Rydberg blockade on a 6×4 array, at detuning Δ = 6

24 atoms sit on a square grid of spacing 1:
  1  2  3  4
  5  6  7  8
  9 10 11 12
 13 14 15 16
 17 18 19 20
 21 22 23 24
A radius of 1.6 blockades 68 pairs. No such pair may be doubly excited. In units of half the Rabi frequency, H = −Σ σˣᵢ − Δk on the allowed configurations, where k counts excited atoms and Δ = 6. Bound the lowest energy E₀.

Bounds, including those on Hψ/ψ, ⟨k⟩ and the cliques' levels, are rounded outwards (lower ones down, upper ones up) unless marked ≈. Widths come from the printed bounds.

Keeping the blockade only inside the cliques {1,2,5,6}, {3,4,7,8}, {9,10,13,14}, {11,12,15,16}, {17,18,21,22}, {19,20,23,24} enlarges the space, which can only lower the energy. Each clique is then a superatom whose drive grows as √size, with lowest level −(6 + √(36 + 4×4))/2 > −6.606, so E₀ ≥ −6×6.606 = −39.636.

Off-diagonal elements are ≤ 0, so E₀ ≥ min Hψ/ψ for any ψ > 0 (Barta). The N(k) configurations with k excitations leave at most F(k) atoms free to be excited. Take ψ = 1.65ᵏ. Then Hψ/ψ (last column) is lowest for an excited set that leaves the most free:
k | N | such a set | its free atoms | F | −k/1.65 − 6k − 1.65F ≥
0 | 1 | {} | {1…24} | 24 | −39.6
1 | 24 | {1} | {3,4,7…24} | 20 | −39.61
2 | 208 | {1,3} | {9…24} | 16 | −39.62
3 | 824 | {1,3,9} | {11,12,15…24} | 12 | −39.62
4 | 1566 | {1,3,9,11} | {17…24} | 8 | −39.63
5 | 1344 | {1,3,9,11,17} | {19,20,23,24} | 4 | −39.64
6 | 408 | {1,3,9,11,17,19} | {} | 0 | −39.64
So this ψ gives E₀ ≥ −39.64. From above, ψ = 3.2ᵏ weights the rows by N×10.24ᵏ, mostly k = 4 (2.7%), k = 5 (23.6%) and k = 6 (73.5%). The unrounded weights give ⟨k⟩ ≥ 5.705, so E₀ ≤ −(6 + 2/3.2)⟨k⟩ ≤ −37.79.

Now let ψ be any function of k. Barta gives E₀ ≥ −39.64 if every ratio r(k) = ψ(k+1)/ψ(k) has F(k)r(k) ≤ 39.64 − 6k − k/r(k−1). Rounding each down:
  r(0) = 39.64/24 → 1.651
  r(1) = (39.64 − 6 − 1/1.651)/20 → 1.651
  r(2) = (39.64 − 12 − 2/1.651)/16 → 1.651
  r(3) = (39.64 − 18 − 3/1.651)/12 → 1.651
  r(4) = (39.64 − 24 − 4/1.651)/8 → 1.652
  r(5) = (39.64 − 30 − 5/1.652)/4 → 1.653
and finally 39.64 − 36 − 6/1.653 ≈ 0.010 ≥ 0. This is a tridiagonal eigenproblem with squared off-diagonals (k+1)F(k) = 24, 40, 48, 48, 40, 24. Rayleigh's upper bound replaces F(k) by its mean (k+1)N(k+1)/N(k), giving 24, 2²×208/24 ≈ 34.7, 3²×824/208 ≈ 35.7, 4²×1566/824 ≈ 30.4, 5²×1344/1566 ≈ 21.5, 6²×408/1344 ≈ 10.9.

Barta's and Rayleigh's bounds, each optimized separately, with parameters counted after symmetry and widths relative to the 2.4473 that driving provably gains below −36:
  ψ(k), from the two tridiagonal eigenvalues (6 parameters): [−39.6334, −37.8084], 75%
  a factor per excited atom (6 parameters): [−39.6334, −38.2741], 56%
  × a function of k (11 parameters): [−39.6100, −38.2755], 55%
  × a factor per free atom (16 parameters, 0.3 s): [−38.6966, −38.4321], 11%
  × pair factors at distance 2 in the blockade graph (35 parameters, 0.3 s): [−38.6201, −38.4371], 7.5%
  eigenvector (all 4375 configurations): [−38.4474, −38.4473]

With 35 parameters, the ψ found by minimizing ⟨H⟩ has min Hψ/ψ ≈ −42.81, while Barta's best ψ has ⟨H⟩ ≈ −38.40.

Eigenvectors also give E₀ ≥ −37.0411 at Δ = 5.75 and −39.86 at 6.25. By concavity in Δ, the ground state's ⟨k⟩ lies between 4(38.4473 − 37.0411) = 5.6248 and 4(39.86 − 38.4473) = 5.6508. So a measurement finds one of the 408 maximum independent sets with probability ≥ ⟨k⟩ − 5 ≥ 0.6248 (numerically 0.69).